Intermediate Hamiltonians for the Hellmann pseudopotential

In the continuum in three dimensions, H = −½∇² + V(r) in atomic units, with V(r) = −1/r + 20e^(−2r)/r. Bound the lowest level E with ℓ = 2 and with ℓ = 3, by splitting off a solvable Coulomb Hamiltonian H₀ and projecting the rest on N functions. Errors, in brackets, are relative to the binding energy.

Bounds are rounded outwards (lower ones down, upper ones up), and the Sturmians' κ and Z in the safe direction. Errors come from the printed numbers.

Write H = H₀ + W with W > 0. By Cauchy–Schwarz, W ≥ Σ|i⟩(B⁻¹)ᵢⱼ⟨j| for any N functions, where Bᵢⱼ = ⟨i|1/W|j⟩. Bazley takes H₀'s lowest eigenstates, so the levels are bounded below by those of an N×N matrix, but capped at the first level of H₀ that is left out. Ritz's upper bound uses ⟨i|W|j⟩ in place of B⁻¹. Integrals and eigenvalues are enclosed in interval arithmetic, and errors are measured from the middle of a validated node count's interval. The tables give that matrix's lowest eigenvalue, the cap, and the resulting bounds.

For ℓ = 2, −0.05515103 < E < −0.05515102, and the next level is between −0.031022 and −0.031021. The base potential −1.05/r leaves W = 0.05/r + 20e^(−2r)/r. H₀'s levels begin −49/800, −441/12800 and −0.02205, and its first two reduced radial functions are r³e^(−7r/20) and (1 − 7r/80)r³e^(−21r/80). In the first, ⟨1/W⟩ ≈ 199.2356, whose inverse 0.00501918 replaces ⟨W⟩ ≈ 0.00654190. For N = 2, with normalized functions, B ≈ [[199.2356, −64.99592], [−64.99592, 399.6018]] and B⁻¹ ≈ [[0.00530043, 0.000862124], [0.000862124, 0.00264272]].
N | matrix's lowest | cap | lower | Ritz | lower, next level
1 | −0.05623 | −441/12800 | −0.0563 (2.1%) | −0.05470 (0.82%) | −0.0345 (11%)
2 | −0.0559803 | −0.02205 | −0.05599 (1.5%) | −0.05486 (0.53%) | −0.03178 (2.4%)
3 | −0.055901 | −49/3200 | −0.05591 (1.4%) | −0.05490 (0.46%) | −0.03162 (1.9%)
4 | −0.055865 | −9/800 | −0.05587 (1.3%) | −0.05492 (0.42%) | −0.03156 (1.7%)
6 | −0.055831 | −49/7200 | −0.05584 (1.2%) | −0.05493 (0.40%) | −0.03152 (1.6%)

The deeper base −2.9/r, tuned for N = 6, has the levels −841/1800, −841/3200 and −0.1682. In its lowest state, ⟨1/W⟩ ≈ 1.852462, whose inverse 0.539822 replaces ⟨W⟩ ≈ 0.703101. For N = 2, with normalized functions, B ≈ [[1.852462, −0.6453380], [−0.6453380, 3.791461]] and B⁻¹ ≈ [[0.573849, 0.0976738], [0.0976738, 0.280375]].
N | matrix's lowest | cap | lower | Ritz | lower, next level
1 | 0.0726 | −841/3200 | −0.263 (377%) | 0.236 (528%) | −0.263 (748%)
2 | −0.04525 | −0.1682 | −0.169 (206%) | −0.0400 (27%) | −0.169 (445%)
3 | −0.054788 | −841/7200 | −0.1169 (112%) | −0.05436 (1.4%) | −0.1169 (277%)
4 | −0.0551676 | −841/9800 | −0.0859 (56%) | −0.055112 (0.071%) | −0.0859 (177%)
6 | −0.0551688 | −841/16200 | −0.055169 (0.033%) | −0.055114 (0.067%) | −0.0520 (68%)
The cap sets the lower bound on E at N = 1, 2, 3 and 4.

Bound Coulomb states are not complete, but the Sturmians Sₙ, which are r³ e^(−κr) times Laguerre polynomials orthonormal in the weight 1/r, are. With a base −Z/r, they make H₀ + ½κ² diagonal, with entries κ(n + 3) − Z for n = 0, 1, …. Projecting W on Sₙ/r then proves E ≥ −½κ² if that diagonal plus B⁻¹ is positive, and no omitted entry is negative. Any Z ≥ 1 keeps W positive, and Z is taken about as large as the omitted entries allow. The Ritz column uses its own κ, at which −½κ² is its result. For N = 1, κ = 0.33247 and Z = 1.32 give the entries −0.32259 and 0.00988, and B⁻¹ ≈ 0.322618 lifts the first to 0.000028. For N = 2, κ = 0.3323 and Z = 1.66 give the entries −0.6631, −0.3308 and 0.0015. Then B ≈ [[1.5079109, −0.012646984], [−0.012646984, 1.4926401]], and the sum [[0.0001163, 0.005619], [0.005619, 0.3392]] has determinant 7.9×10⁻⁶.
N | κ | Z | lower | Sturmian Ritz | time
1 | 0.33247 | 1.32 | −0.05527 (0.22%) | −0.05502 (0.24%) | 40 ms
2 | 0.3323 | 1.66 | −0.055212 (0.11%) | −0.05504 (0.20%) | 90 ms
3 | 0.332216 | 1.99 | −0.055184 (0.060%) | −0.055068 (0.15%) | 0.2 s
4 | 0.332176 | 2.3 | −0.055171 (0.036%) | −0.055088 (0.11%) | 0.3 s
6 | 0.332139 | 2.9 | −0.0551582 (0.013%) | −0.055121 (0.054%) | 0.5 s
From below, six Sturmians beat the best result with six bound states.

For ℓ = 3, −0.031246979 < E < −0.031246978, and the next level is between −0.019998 and −0.019997. With the base −1.05/r, H₀'s levels begin −441/12800, −0.02205 and −49/3200, and its first two reduced radial functions are r⁴e^(−21r/80) and (1 − 21r/400)r⁴e^(−21r/100). In the first, ⟨1/W⟩ ≈ 342.8421, whose inverse 0.00291679 replaces ⟨W⟩ ≈ 0.00328583. For N = 2, with normalized functions, B ≈ [[342.842, −101.274], [−101.274, 599.988]] and B⁻¹ ≈ [[0.00306986, 0.000518172], [0.000518172, 0.00175416]].
N | matrix's lowest | cap | lower | Ritz | lower, next level
1 | −0.031536 | −0.02205 | −0.03154 (0.94%) | −0.031167 (0.26%) | −0.0221 (11%)
2 | −0.031407 | −49/3200 | −0.03141 (0.52%) | −0.031222 (0.080%) | −0.02028 (1.4%)
3 | −0.031369 | −9/800 | −0.03137 (0.39%) | −0.031231 (0.051%) | −0.02017 (0.86%)
4 | −0.031352 | −441/51200 | −0.03136 (0.36%) | −0.031235 (0.038%) | −0.02014 (0.71%)
6 | −0.0313358 | −0.0055125 | −0.031336 (0.28%) | −0.0312381 (0.028%) | −0.02011 (0.56%)

The deeper base −2.4/r, tuned for N = 6, has the levels −0.18, −0.1152 and −0.08. In its lowest state, ⟨1/W⟩ ≈ 5.35327, whose inverse 0.186802 replaces ⟨W⟩ = 88572459/419430400 ≈ 0.211173. For N = 2, with normalized functions, B ≈ [[5.35327, −1.58539], [−1.58539, 9.37235]] and B⁻¹ ≈ [[0.196653, 0.0332651], [0.0332651, 0.112324]].
N | matrix's lowest | cap | lower | Ritz | lower, next level
1 | 0.00680 | −0.1152 | −0.1152 (269%) | 0.0312 (200%) | −0.1152 (476%)
2 | −0.02778 | −0.08 | −0.0800 (156%) | −0.0259 (17%) | −0.0800 (300%)
3 | −0.031124 | −72/1225 | −0.0588 (88%) | −0.03100 (0.79%) | −0.0588 (194%)
4 | −0.031247613 | −0.045 | −0.0450 (44%) | −0.0312448 (0.0070%) | −0.0450 (125%)
6 | −0.031247911 | −0.0288 | −0.03124792 (0.0030%) | −0.0312455 (0.0047%) | −0.0288 (44%)
The cap sets the lower bound on E at N = 1, 2, 3 and 4.

With Sturmians, the entries are κ(n + 4) − Z. For N = 1, κ = 0.2499905 and Z = 1.24 give the entries −0.240038 and 0.0099525, and B⁻¹ ≈ 0.2400384 lifts the first to 4.0×10⁻⁷. For N = 2, κ = 0.2499894 and Z = 1.49 give the entries −0.4900424, −0.240053 and 0.0099364. Then B ≈ [[2.04063944, −0.000393201568], [−0.000393201568, 2.03993585]], and the sum [[9.23×10⁻⁸, 0.0000945], [0.0000945, 0.250]] has determinant 1.4×10⁻⁸.
N | κ | Z | lower | Sturmian Ritz | time
1 | 0.2499905 | 1.24 | −0.03124763 (0.0021%) | −0.03124679 (0.00060%) | 30 ms
2 | 0.2499894 | 1.49 | −0.03124736 (0.0012%) | −0.03124679 (0.00060%) | 0.1 s
3 | 0.24998891 | 1.74 | −0.03124723 (0.00080%) | −0.03124680 (0.00057%) | 0.2 s
From below, one Sturmian beats the best result with six bound states.